Barta bounds for the 3dπ level of He⁺ beside an antiproton at R = 15

An electron in ℝ³ has H = −½Δ − 2/r_A + 1/r_B in atomic units, with A and B fixed 15 apart. With ξ = (r_A+r_B)/15 and η = (r_B−r_A)/15, 3dπ is ρe^(iφ)f(ξ)g(η), in cylindrical ρ and φ, where f has no node and g has one node. We enclose its energy E without any integral.

Bounds are rounded outwards (lower ones down, upper ones up). Gaps come from the printed bounds.

For E = −(2/225)p², 2r_Ar_B(H−E) acts on fg as the sum of
X = −(ξ²−1)∂² − 4ξ∂ + p²(ξ²−1) − 15ξ and Y = −(1−η²)∂² + 4η∂ + p²(1−η²) − 45η.
X's lowest eigenvalue α and Y's second β grow with p and cancel at 3dπ, so α + β ≥ 0 at some p proves E ≥ −(2/225)p². Barta's inequality, applied between the nodes, keeps them within the ranges of Xf/f and Yg/g for trial functions with the right numbers of nodes. These ratios have poles unless Xf and Yg vanish at the nodes.

From below, take p = 4.093, t = (ξ−1)/(ξ+1) in [0,1), and f = (ξ+1)^(−0.1676) e^(−4.093ξ)h(t). Then Xf/f has the term (8.186×1.8324 − 15)ξ ≥ 0.0000264, and the rest is 1.7072 + 0.1395t − [t(1−t)²h″ + (2 − 18.7072t + 0.3352t²)h′]/h. Put h = exp(∫v dt) with v = −0.0075. That makes the rest
1.7222 − 0.0009t + 0.0026t² − (6×10⁻⁵)t³,
whose turning and end values are 1.7222 at t = 0, 1.7221 at 0.16 and 1.7239 at 1. Adding the ξ term's 0.0000264, α ≥ 1.722.
Put g = (η−0.8253)exp(∫v dη) with v = ℓ + (η−0.8253)(−0.6827 + 0.2547η), where ℓ ≈ 5.1762 has the least degree that makes Yg vanish at 0.8253. Then Yg/g = 16.7526 − 45η − 16.7526η² − (1−η²)(32.0510 − 9.7406η + 3.7211η² − 0.4548η³ + 0.0649η⁴) + 4η(5.7397 − 0.8929η + 0.2547η²) − (−13.9093 − 9.8431η + 1.3654η² − 0.5094η³), the last bracket coming from differentiating the factor (η−0.8253). That is
−1.3890 − 2.4577η + 6.6402η² − 7.7575η³ + 3.6562η⁴ − 0.4548η⁵ + 0.0649η⁶,
whose turning and end values are 19.6423 at η = −1, −1.7170 at 0.39, −1.7066 at 0.65, −1.7135 at 0.87 and −1.6977 at 1. So β ≥ −1.717, α + β ≥ 0.005, and E ≥ −(2/225)(4.093)² ≥ −0.14892. Here and below, coefficients are shown rounded, but each step and value uses the exact ones.

From above, take p = 4.03, and f = (ξ+1)^(−0.139) e^(−4.03ξ)h(t). Then Xf/f has the term (8.06×1.861 − 15)ξ ≤ −0.00034, and the rest is 1.398 + 0.120t − [t(1−t)²h″ + (2 − 18.398t + 0.278t²)h′]/h. Put h = exp(∫v dt) with v = −0.007. That makes the rest
1.412 − 0.009t + 0.002t² − (5×10⁻⁵)t³,
which runs from 1.412 at t = 0 to 1.405 at 1. Adding the ξ term's −0.00034, α ≤ 1.42.
Put g = (η−0.825)exp(∫v dη) with v = ℓ + (η−0.825)(−1.908 + 1.937η), where ℓ ≈ 5.166 has the least degree that makes Yg vanish at 0.825. Then Yg/g = 16.241 − 45η − 16.241η² − (1−η²)(41.928 − 43.390η + 38.405η² − 13.582η³ + 3.752η⁴) + 4η(6.740 − 3.506η + 1.937η²) − (−16.340 − 6.459η + 3.816η² − 3.874η³)
= −9.346 + 31.811η − 30.558η² − 18.186η³ + 34.653η⁴ − 13.582η⁵ + 3.752η⁶,
whose turning and end values are −1.542 at η = −1, −29.929 at −0.63, −1.527 at 0.54, −2.076 at 0.85 and −1.457 at 1. So β ≤ −1.45, α + β ≤ −0.03, and E ≤ −(2/225)(4.03)² ≤ −0.1443.

At p = 4.093, α's floor 1.722 becomes 1.707 without the coefficient −0.0075. At p = 4.093, β's floor −1.717 becomes −12.04 with the node 0.8253 at 0.7753, −30.79 with the node 0.8253 at 0.8753, −2.55 without the coefficient −0.6827 and −2.01 without the coefficient 0.2547.

Tuning p, the nodes and the polynomials in the two exponents, of the listed degrees in t and η, gives these bounds on E. It starts from a fit to the finite-difference results below. The slack is how far the floors lie under α and β at the true p.
degrees | lower | upper | gap/(−E) | slack under α, β | time
0, 1 | −0.154 | −0.015 | 93% | 0.01, 0.6 | 50 ms
0, 2 | −0.150 | −0.119 | 21% | 0.01, 0.08 | 60 ms
1, 3 | −0.1489 | −0.1451 | 2.6% | 1×10⁻⁵, 0.01 | 0.1 s
1, 4 | −0.14878 | −0.14813 | 0.44% | 1×10⁻⁵, 0.003 | 0.1 s
2, 5 | −0.14877 | −0.14862 | 0.10% | <10⁻⁶, 0.001 | 0.2 s
3, 7 | −0.148761 | −0.148746 | 0.010% | <10⁻⁶, 0.001 | 0.2 s
4, 9 | −0.1487592 | −0.1487545 | 0.0032% | <10⁻⁶, 0.0007 | 0.3 s

Finite differences, uncertified, give E ≈ −0.148756 and α = −β ≈ 1.712, with g vanishing at η ≈ 0.825.